Entropy of a five-colour vertex model on the square lattice

Each edge of the infinite square lattice has one of the colours a, b, c, d, e. Counting the distinct colours on its four edges, a vertex has Boltzmann weight 1 with three colours or four colours; and is otherwise forbidden. Bound κ = lim Z^(1/N), where Z sums these weights on a rectangle of N vertices, with the outgoing edges free. The entropy per vertex is ln κ.

Bounds are rounded outwards (lower ones down, upper ones up). Gaps and percentages come from the printed numbers.

Let λₙ and μₙ be the growth factors of Z per row on an open strip and on a cylinder, with rows of n vertices. Building Z column by column instead uses a matrix S that is symmetric, because the weights are mirror symmetric. Rayleigh's principle for S, with half of a strip as trial vector, gives κ^(n−m) ≥ λₙ/λₘ for even m < n, and tr Sⁿ gives κⁿ ≤ μₙ for even n (Calkin–Wilf).

Each growth factor is the top eigenvalue of a transfer matrix T, in which a row stands for the n edges that lead to the next. Rows equivalent under spatial symmetry or any permutation of the states form one class. Entry (i, j) sums the weights of all rows of class j that can follow one of class i. Rows that are forbidden, or that nothing can follow, are left out.

With no vertices a row is one free edge, so λ₀ = 5.
Strip of 1, on a alone: λ₁ = 96.
Strip of 2, on aa, ab: T = [408 1500; 375 1452], so λ₂ = 930 + 6√23194 ≈ 1843.8.
Cylinder of 2, joined both ways round, on aa, ab: T = [96 312; 78 297], so μ₂ = (393 + 3√15305)/2 ≈ 382.07.
Strip of 3, on aaa, aab, aba, abc: T = [1728 12600 6024 17448; 1575 12078 5586 17103; 1506 11172 5655 16308; 1454 11402 5436 16511] maps (24, 23, 22, 22) to (847656, 814752, 776286, 779976), so 776286/22 ≤ λ₃ ≤ 779976/22. Numerically, λ₃ ≈ 35412.
Cylinder of 3, on aaa, aab, abc: T = [348 3816 3588; 318 3489 3354; 299 3354 3237] maps (27, 25, 24) to (190908, 176307, 169611), so 176307/25 ≤ μ₃ ≤ 190908/27. Numerically, μ₃ ≈ 7060.0.

Each eigenvalue lies between a Rayleigh quotient and the largest ratio (Tv)ᵢ/vᵢ of a positive vector (Collatz–Wielandt), and what follows uses those enclosures unrounded, or the exact values. The table takes the best m, and gives the least gap so far in ln κ over the entropy, Δ ≈ 2.96 per vertex. The times at n = 3 and 5 include finding μₙ.
n | m | κ ≥ | κ ≤ | gap/Δ | time
1 | 0 | 19.2000 | – | – | <0.01 s
2 | 0 | 19.2029 | 19.5467 | 0.60% | <0.01 s
3 | 2 | 19.2060 | – | 0.59% | 0.01 s
4 | 2 | 19.2060 | 19.2077 | 0.0030% | 0.07 s
5 | 4 | 19.2060 | – | 0.0030% | 0.4 s
6 | 4 | 19.206029 | 19.206041 | 2.1×10⁻⁵% | 2 s
7 | 6 | 19.206029 | – | 2.1×10⁻⁵% | 2 s
8 | 6 | 19.206029800 | 19.206029891 | 1.6×10⁻⁷% | 74 s

Parity matters here: μ₃^(1/3) = 19.184 is below κ.

Altogether 2.9552242818 ≤ ln κ ≤ 2.9552242866. Averaging each vertex weight independently, like Pauling, gives κ ≈ 25 × 480/625 = 19.200, whose logarithm lies 0.011% of Δ below the lower bound.